Cutting a C₂₂H₁₆ hydrocarbon with four hexagons into fragments: lower bounds in the Hubbard model

The molecule is C₂₂H₁₆, with the SMILES c1ccc(-c2cccc3cccc(-c4ccccc4)c23)cc1. Its 22 carbons, numbered in that order, have one π orbital each, and the 25 bonds are 1–2–…–19, 21–22, 1–22, 4–21, 5–20, 9–20, 13–20 and 14–19. The Hamiltonian is H = −t Σ hᵢⱼ + U Σ nᵢ↑nᵢ↓, where hᵢⱼ = Σσ (c†ᵢσ cⱼσ + h.c.) hops along a bond. Here t = 1 and U = 3, so energies are in units of t.

We bound E₀, the lowest energy of this finite lattice model with 22 π electrons, using interacting pieces of at most six atoms.

Bounds are rounded outwards (lower ones down, upper ones up), unless marked “about”. Gaps and percentages come from the printed numbers.

From above, the best determinant found, which breaks spin symmetry with |n↑ − n↓| up to 0.60, gives −14.670 and a matrix-product state of bond dimension 300 gives E₀ ≤ −17.224, with a hopping energy of −27.1. For a lower bound, put xᵢ = nᵢ − 1 and qᵢ = xᵢ²/2. Since Σxᵢ = 0, the on-site terms equal 3Σqᵢ. If H is cut into pieces, E₀ is at least the sum of their lowest eigenvalues, each taken over all electron numbers N and spins S (Anderson's bound).

Start with the stars (an atom and its neighbours). Each term is shared equally among those of the 22 pieces that contain it. Like pieces share a row.

piece | how many | N, S | energy ≥
−(1/2)(h₁₂ + h₂₃) + q₁ + q₂ + q₃ | 8 | 3, 1/2 | −0.9101
−(1/2)(h₂₃ + h₃₄) + q₂ + q₃ + (3/4)q₄ | 8 | 3, 1/2 | −0.9389
−(1/2)(h₃₄ + h₄₅ + h₄,₂₁) + q₃ + q₂₁ + (3/4)(q₄ + q₅) | 3 | 4, 1 | −1.2426
−(1/2)(h₄₅ + h₅₆ + h₅,₂₀) + (3/4)(q₄ + q₅ + q₂₀) + q₆ | 2 | 4, 1 | −1.2667
−(1/2)(h₅,₂₀ + h₉,₂₀ + h₁₃,₂₀) + (3/4)(q₅ + q₉ + q₁₃ + q₂₀) | 1 | 4, 1 | −1.2903

So E₀ ≥ −8×0.9101 − 8×0.9389 − 3×1.2426 − 2×1.2667 − 1.2903 = −22.3435. The pieces' ground states disagree: ⟨h₅₆⟩ is 1.04 in {4, 5, 6, 20} but 1.37 in {5, 6, 7} (the symmetry-averaged trial state has 1.20), and ⟨q₂₀⟩ is 0.103 in {4, 5, 6, 20} but 0.205 in {5, 9, 13, 20} (the trial state has 0.168). Moving a little of a term to the piece where it contributes the higher energy raises the sum.

The next table tunes the shares, then adds a free-electron piece that spans the whole graph (its minimum is −Σ|one-electron levels|), and then lets overlapping pieces trade terms Sᵢ·Sⱼ, xᵢxⱼ and longer hops that cancel in the sum. A linking piece is a bond that those rings miss, with its neighbours if that makes at most six.

pieces | how many | atoms in each | equal | tuned | free piece | trades | gap/hopping energy | seconds
bonds | 25 | 2 | −36.21 | −36.16 | −26.51 | −26.51 | 34% | 2.1
stars | 22 | 3–4 | −22.35 | −20.23 | −20.23 | −20.03 | 10% | 4.3
connected triples | 34 | 3 | −24.18 | −22.50 | −21.50 | −21.45 | 16% | 6.1
hexagons with linking pieces | 6 | 6 | −19.84 | −19.07 | −18.94 | −18.70 | 5.4% | 14
connected sets of four | 54 | 4 | −24.35 | −19.65 | −19.65 | −18.94 | 6.3% | 22
bonds with all their neighbours | 25 | 4–6 | −22.18 | −19.39 | −19.39 | −18.50 | 4.7% | 35

For the bonds with all their neighbours, the three steps remove 56%, 0% and 18% of the equal shares' gap. Without the free piece, the tuned bonds do worse than simply dropping U, which gives about −30.48.

Here is a whole certificate on the hexagons with linking pieces, with the shares from the column “trades” rounded. Copies are images under the symmetries of H. A piece's slack is its mean in the symmetry-averaged trial state less its bound.

piece | copies | N, S | energy ≥ | slack
−(h₁₂ + h₁,₂₂ + h₂₃ + h₂₁,₂₂) − 0.4(h₃₄ + h₄,₂₁) + 3(q₁ + q₂ + q₂₂) + 2.8(q₃ + q₂₁) + 0.4q₄ + 0.2x₃x₂₁ − 0.2(S₃·S₄ + S₄·S₂₁) − 0.3S₃·S₂₁ | 2 | 6, 0 | −3.420 | 0.093
−0.6(h₃₄ + h₄,₂₁) − 0.1(h₃,₂₀ + h₂₀,₂₁) − h₄₅ − 0.5(h₅₆ + h₅,₂₀) + 0.2(q₃ + q₂₁) + 2.6q₄ + 2.7q₅ + 0.3q₆ + 0.5q₂₀ − 0.2x₃x₂₁ + 0.1x₅x₆ + 0.3x₅x₂₀ − 0.1x₆x₂₀ + 0.2(S₃·S₄ + S₄·S₂₁) + 0.3(S₃·S₂₁ + S₅·S₆) + 0.4(S₅·S₂₀ + S₆·S₂₀) | 2 | 5, 1/2 or 7, 1/2 | −2.558 | 0.303
−0.5h₅₆ − 0.2h₅,₂₀ − (h₆₇ + h₇₈) − 0.1(h₆₉ + h₇,₂₀) − 0.7h₈₉ − 0.3h₉,₂₀ + 0.3q₅ + 2.7q₆ + 3(q₇ + q₈) + 1.5q₉ + q₂₀ − 0.1x₅x₆ − 0.3x₅x₂₀ + 0.1x₆x₂₀ − 0.3S₅·S₆ − 0.4(S₅·S₂₀ + S₆·S₂₀) | 2 | 6, 0 | −2.404 | 0.264
0.1(h₃,₂₀ + h₆₉ + h₇,₂₀ + h₉,₁₂ + h₁₁,₂₀ + h₁₅,₂₀ + h₁₉,₂₀ + h₂₀,₂₁) − 0.3(h₅,₂₀ + h₈₉ + h₉,₁₀ + h₁₃,₂₀) − 0.4h₉,₂₀ | 1 | free | −2.038 | 0.257

So E₀ ≥ −2×3.420 − 2×2.558 − 2×2.404 − 2.038 = −18.802. The slacks of all copies add up to 1.577, which is this certificate's gap up to rounding, and 38% of that lies in the piece on {3, 4, 5, 6, 20, 21} and its image. The best entry in the table of all the cuts gives −18.50 ≤ E₀ ≤ −17.224.